The quantum defect of the 1s nd series around a charge 6 with an inner particle of mass 4 and charge −2

In atomic units and in the continuum, with a fixed centre, H = p₁²/8 + p₂²/2 − 12/r₁ − 6/r₂ + 2/r₁₂. Write its levels with L = 2 and even parity as −288 + εₙ, for n = 3, 4, …, and bound εₙ.

Final and intermediate bounds are rounded outwards (lower ones down, upper ones up), with their coefficients rounded in the safe direction. Gaps come from the printed bounds.

1. Projection. Let P put particle 1 in e^(−48r), at −288. States orthogonal to P lie above −72 − 18 = −90 even without repulsion. As ⟨r₁²⟩ = 1/768 ≤ 0.0361², Pr₁₂P ≤ √(r² + 0.0361²)P, with r = r₂. By Cauchy–Schwarz 1/r₁₂ ≥ P(Pr₁₂P)⁻¹P, so the εₙ lie above the d levels of V = −6/r + 2/√(r² + 0.0361²).

2. Tangents. With y = r/0.0361, the repulsion is 0.0722f(y)/r², where f = y²/√(1 + y²). Its slope y(y² + 2)/(1 + y²)^(3/2) rises until y = √2 and then stays above 1, so f lies above its tangents of slope at most 1, whose coefficients are rounded down here. Each gives a Coulomb potential with a 1/r² term, which is solved by lowering ℓ and n by some δ. The rows include the best of six tangents tried.
At y = 8/15, the line 0.836y − 0.196 gives V ≥ −4.328/r − 0.0142/r², δ = 2.5 − √(2.5² − 0.0284) ≤ 0.00569 and ε₃ ≥ −4.328²/(2·2.99431²) ≥ −1.04461.
At y = 3/4, the line 0.984y − 0.288 gives V ≥ −4.032/r − 0.0208/r², δ = 2.5 − √(2.5² − 0.0416) ≤ 0.00834 and ε₃ ≥ −4.032²/(2·2.99166²) ≥ −0.90822.
At y² = (√5 − 1)/2, the line y − 0.301 gives V ≥ −4/r − 0.0218/r², δ = 2.5 − √(2.5² − 0.0436) ≤ 0.00874 and ε₃ ≥ −4²/(2·2.99126²) ≥ −0.89410.

3. Trial states. The cloud of e^(−48r) has the potential 1/r − (48 + 1/r)e^(−96r) < 1/r. So outer orbitals of charge 4 give εₙ ≤ −8/n², by min–max. In particular ε₃ ≤ −8/9 ≤ −0.88888.

Result: −0.89410 ≤ ε₃ ≤ −0.88888. Relative to the fully screened binding energy, 8/9, the gaps are 17.5% (slope 0.836), 2.2% (slope 0.984) and 0.59% (slope 1). Higher up, with the best of these lines each time:
−0.5022 ≤ −4²/(2·3.99126²) ≤ ε₄ ≤ −1/2 = −0.5
−0.3212 ≤ −4²/(2·4.99126²) ≤ ε₅ ≤ −8/25 = −0.32
−0.16368 ≤ −4²/(2·6.99126²) ≤ ε₇ ≤ −8/49 ≤ −0.16326
−0.020018 ≤ −4²/(2·19.99126²) ≤ ε₂₀ ≤ −1/50 = −0.02
Every member's quantum defect lies between 0 and 0.00874.

Second case. With a fixed centre, H = p₁²/8 + p₂²/2 − 16/r₁ − 8/r₂ + 2/r₁₂. Write its levels with L = 2 and even parity as −512 + εₙ, for n = 3, 4, …, and bound εₙ.

1. Projection. Let P put particle 1 in e^(−64r), at −512. States orthogonal to P lie above −128 − 32 = −160 even without repulsion. As ⟨r₁²⟩ = 3/4096 ≤ 0.0271², Pr₁₂P ≤ √(r² + 0.0271²)P, with r = r₂. By Cauchy–Schwarz 1/r₁₂ ≥ P(Pr₁₂P)⁻¹P, so the εₙ lie above the d levels of V = −8/r + 2/√(r² + 0.0271²).

2. Tangents. With y = r/0.0271, the repulsion is 0.0542f(y)/r², where f = y²/√(1 + y²).
At y = 8/15, the line 0.836y − 0.196 gives V ≥ −6.328/r − 0.0107/r², δ = 2.5 − √(2.5² − 0.0214) ≤ 0.00429 and ε₃ ≥ −6.328²/(2·2.99571²) ≥ −2.23102.
At y = 3/4, the line 0.984y − 0.288 gives V ≥ −6.032/r − 0.0157/r², δ = 2.5 − √(2.5² − 0.0314) ≤ 0.00629 and ε₃ ≥ −6.032²/(2·2.99371²) ≥ −2.02990.
At y² = (√5 − 1)/2, the line y − 0.301 gives V ≥ −6/r − 0.0164/r², δ = 2.5 − √(2.5² − 0.0328) ≤ 0.00657 and ε₃ ≥ −6²/(2·2.99343²) ≥ −2.00879.

3. Trial states. The cloud of e^(−64r) has the potential 1/r − (64 + 1/r)e^(−128r) < 1/r. So outer orbitals of charge 6 give εₙ ≤ −18/n², by min–max. In particular ε₃ ≤ −2.

Result: −2.00879 ≤ ε₃ ≤ −2. Relative to the fully screened binding energy, 2, the gaps are 11.6% (slope 0.836), 1.5% (slope 0.984) and 0.44% (slope 1). Higher up, with the best of these lines each time:
−1.1288 ≤ −6²/(2·3.99343²) ≤ ε₄ ≤ −9/8 = −1.125
−0.7219 ≤ −6²/(2·4.99343²) ≤ ε₅ ≤ −18/25 = −0.72
−0.36804 ≤ −6²/(2·6.99343²) ≤ ε₇ ≤ −18/49 ≤ −0.36734
−0.045030 ≤ −6²/(2·19.99343²) ≤ ε₂₀ ≤ −9/200 = −0.045
Every member's quantum defect lies between 0 and 0.00657.

Third case. With a fixed centre, H = p₁²/8 + p₂²/2 − 24/r₁ − 12/r₂ + 2/r₁₂. Write its levels with L = 2 and even parity as −1152 + εₙ, for n = 3, 4, …, and bound εₙ.

1. Projection. Let P put particle 1 in e^(−96r), at −1152. States orthogonal to P lie above −288 − 72 = −360 even without repulsion. As ⟨r₁²⟩ = 1/3072 ≤ 0.0181², Pr₁₂P ≤ √(r² + 0.0181²)P, with r = r₂. By Cauchy–Schwarz 1/r₁₂ ≥ P(Pr₁₂P)⁻¹P, so the εₙ lie above the d levels of V = −12/r + 2/√(r² + 0.0181²).

2. Tangents. With y = r/0.0181, the repulsion is 0.0362f(y)/r², where f = y²/√(1 + y²).
At y = 8/15, the line 0.836y − 0.196 gives V ≥ −10.328/r − 0.00710/r², δ = 2.5 − √(2.5² − 0.0142) ≤ 0.00285 and ε₃ ≥ −10.328²/(2·2.99715²) ≥ −5.9373.
At y = 3/4, the line 0.984y − 0.288 gives V ≥ −10.032/r − 0.0105/r², δ = 2.5 − √(2.5² − 0.021) ≤ 0.00421 and ε₃ ≥ −10.032²/(2·2.99579²) ≥ −5.6069.
At y² = (√5 − 1)/2, the line y − 0.301 gives V ≥ −10/r − 0.0109/r², δ = 2.5 − √(2.5² − 0.0218) ≤ 0.00437 and ε₃ ≥ −10²/(2·2.99563²) ≥ −5.5718.

3. Trial states. The cloud of e^(−96r) has the potential 1/r − (96 + 1/r)e^(−192r) < 1/r. So outer orbitals of charge 10 give εₙ ≤ −50/n², by min–max. In particular ε₃ ≤ −50/9 ≤ −5.5555.

Result: −5.5718 ≤ ε₃ ≤ −5.5555. Relative to the fully screened binding energy, 50/9, the gaps are 6.9% (slope 0.836), 0.93% (slope 0.984) and 0.29% (slope 1). Higher up, with the best of these lines each time:
−3.1319 ≤ −10²/(2·3.99563²) ≤ ε₄ ≤ −25/8 = −3.125
−2.0036 ≤ −10²/(2·4.99563²) ≤ ε₅ ≤ −2
−1.0217 ≤ −10²/(2·6.99563²) ≤ ε₇ ≤ −50/49 ≤ −1.0204
−0.125055 ≤ −10²/(2·19.99563²) ≤ ε₂₀ ≤ −1/8 = −0.125
Every member's quantum defect lies between 0 and 0.00437.